How small can Cf⁷⁵⁺ be?

Cf⁷⁵⁺ (vanadium-like californium) has 23 electrons and a fixed nucleus, with H = Σᵢ(−½∇ᵢ² − 98/rᵢ) + W (continuum, nonrelativistic, atomic units), where W sums 1/rᵢⱼ over 253 pairs. What do bounds on energies prove about ⟨Σrᵢ⟩, ⟨Σrᵢ²⟩ and ⟨Σ1/rᵢ²⟩ in an exact ground state, of energy E?

Bounds are rounded outwards (lower ones down, upper ones up), as are the two percentages that pin ⟨Σ1/rᵢ²⟩. The gap and percentages come from the printed numbers.

The Hartree–Fock determinant [Ar] 3d⁵ ⁶S gives E ≤ −23623. So for an observable A and any number t, a lower bound L on H + tA gives, in the ground state, t⟨A⟩ ≥ L − E ≥ L + 23623. Smearing the 23 electrons to Gaussians of width s lowers their repulsion, and their difference from a screening charge (charges q shaped like exp(−r²/a²)) has a positive Coulomb energy. Dropping that square gives Onsager's inequality W ≥ Σᵢu(rᵢ) − D, with u(r) = maxₛ[Σq erf(r/√(a² + s²))/r − 1/(√(2π)s)] and D = ΣΣqq′/√(π(a² + a′²)). That leaves independent electrons, whose lowest levels we add up. At t = 0, (q, a) = (1.5, 0.014), (5.7, 0.04), (6.4, 0.09), (9.3, 0.14) gives D ≤ 2506.94 (the unrounded sum of self-energies near 64.1, 324, 182, 246 and cross terms near 228, 119, 112, 418, 411, 404). At a few radii, with one term for each Gaussian and the smeared electron's self-energy last, adding the terms as rounded:

r | best s | u(r) | screened charge 98 − ru
0.01 | 0.011 | 86 + 152 + 79 + 75 − 36 = 356 | 94.4
0.02 | 0.014 | 64 + 141 + 78 + 74 − 28 = 329 | 91.4
0.05 | 0.023 | 29.7 + 99.7 + 70.8 + 71.0 − 17.3 = 253.9 | 85.3
0.1 | 0.040 | 15.0 + 56.3 + 54.3 + 62.2 − 10.0 = 177.8 | 80.2
0.2 | 0.078 | 7.5 + 28.5 + 31.4 + 42.9 − 5.1 = 105.2 | 77.0

Lower bounds on the filled levels of −½∇² − 98/r + u are 1s² −4461.50, 2s² −963.43, 2p⁶ −944.64, 3s² −384.38, 3p⁶ −375.98, 3d⁵ −361.19, so E ≥ −21348.29 − 2506.94 ≥ −23856. That gap, 233 or 0.99% of the upper bound's size, gets divided by t, so t can't be small, while a large t distorts the atom.

The virial theorem puts the kinetic energy at T ≤ 23856. Hardy's inequality gives ⟨Σ1/rᵢ²⟩ ≤ 8T ≤ 190848. Filling oscillator shells, 2 × 1.5 + 6 × 2.5 + 12 × 3.5 + 3 × 4.5 = 73.5, gives ⟨Σrᵢ²⟩ ≥ 73.5²/2T ≥ 0.113. Filling hydrogenic ones gives ⟨Σ1/rᵢ⟩ ≤ 2√((2/2 + 8/8 + 13/18)T) ≤ 510, so ⟨Σrᵢ⟩ ≥ 23²/510 ≥ 1.03. Adding tA to the one-electron potential, and refitting the screening, gives, around the best t:

A | t | L | ⟨A⟩
Σ1/rᵢ² | −0.015 | −24657 | ≤ 68934
Σ1/rᵢ² | −0.03 | −25584 | ≤ 65367
Σ1/rᵢ² | −0.07 | −29099 | ≤ 78229
Σ1/rᵢ² | 0.02 | −22935 | ≥ 34400
Σ1/rᵢ² | 0.05 | −21785 | ≥ 36760
Σ1/rᵢ² | 0.1 | −20298 | ≥ 33250
Σrᵢ | 700 | −22347 | ≥ 1.82
Σrᵢ | 1500 | −20798 | ≥ 1.88
Σrᵢ | 3000 | −18120 | ≥ 1.83
Σrᵢ² | 2000 | −23288 | ≥ 0.167
Σrᵢ² | 5000 | −22597 | ≥ 0.205
Σrᵢ² | 10000 | −21635 | ≥ 0.198

With the term 5000r², (q, a) = (1.7, 0.015), (5.4, 0.044), (6.8, 0.08), (9, 0.11) gives D ≤ 2828.62 and, per electron, the lower bounds 1s² −4439.22, 2s² −922.09, 2p⁶ −908.36, 3d¹⁰ −278.62, 3p³ −269.75, so H + tA ≥ −19768.23 − 2828.62 ≥ −22597. Hence ⟨Σrᵢ²⟩ ≥ (−22597 + 23623)/5000 ≥ 0.205. Compared with t = 0, this filling has 5 more in 3d, with 2 fewer in 3s and 3 fewer in 3p.

With the term 1500r, (q, a) = (1.5, 0.014), (4.5, 0.039), (8.2, 0.074), (8.8, 0.11) gives D ≤ 2911.84 and, per electron, the lower bounds 1s² −4409.42, 2s² −847.19, 2p⁶ −841.56, 3d¹⁰ −181.23, 3p³ −170.28, so H + tA ≥ −17885.72 − 2911.84 ≥ −20798. Hence ⟨Σrᵢ⟩ ≥ (−20798 + 23623)/1500 ≥ 1.88.

The term −0.03/r² lowers the effective l of s states to √(¼ − 0.06) − ½ = −0.064. Then (q, a) = (1.6, 0.013), (5.6, 0.039), (6.6, 0.088), (9.2, 0.14) gives D ≤ 2583.67 and, per electron, the lower bounds 1s² −5125.77, 2s² −1034.20, 2p⁶ −962.95, 3s² −402.22, 3p⁶ −380.39, 3d⁵ −363.07, so H + tA ≥ −22999.77 − 2583.67 ≥ −25584. Hence ⟨Σ1/rᵢ²⟩ ≤ (−25584 + 23623)/(−0.03) ≤ 65367.

For comparison, per electron in the determinant's (not canonical) orbitals:

subshell | ⟨1/r²⟩ | ⟨r⟩ | ⟨r²⟩
1s | 19028 | 0.0154 | 0.000318
2s | 2195 | 0.0639 | 0.00478
2p | 731 | 0.0539 | 0.00350
3s | 570 | 0.152 | 0.0263
3p | 189 | 0.144 | 0.0237
3d | 111 | 0.123 | 0.0174
sum over all 23 | 49661 | 2.27 | 0.313

So ⟨Σ1/rᵢ²⟩, of which 1s supplies 77%, is pinned between 74% and 132% of the determinant's value. The bound on ⟨Σrᵢ⟩ reaches 83% (from T alone, 45%), and that on ⟨Σrᵢ²⟩, of which 3p supplies 45%, reaches 65% (from T alone, 36%). Neither gets an upper bound, since for t < 0 the energy is unbounded below.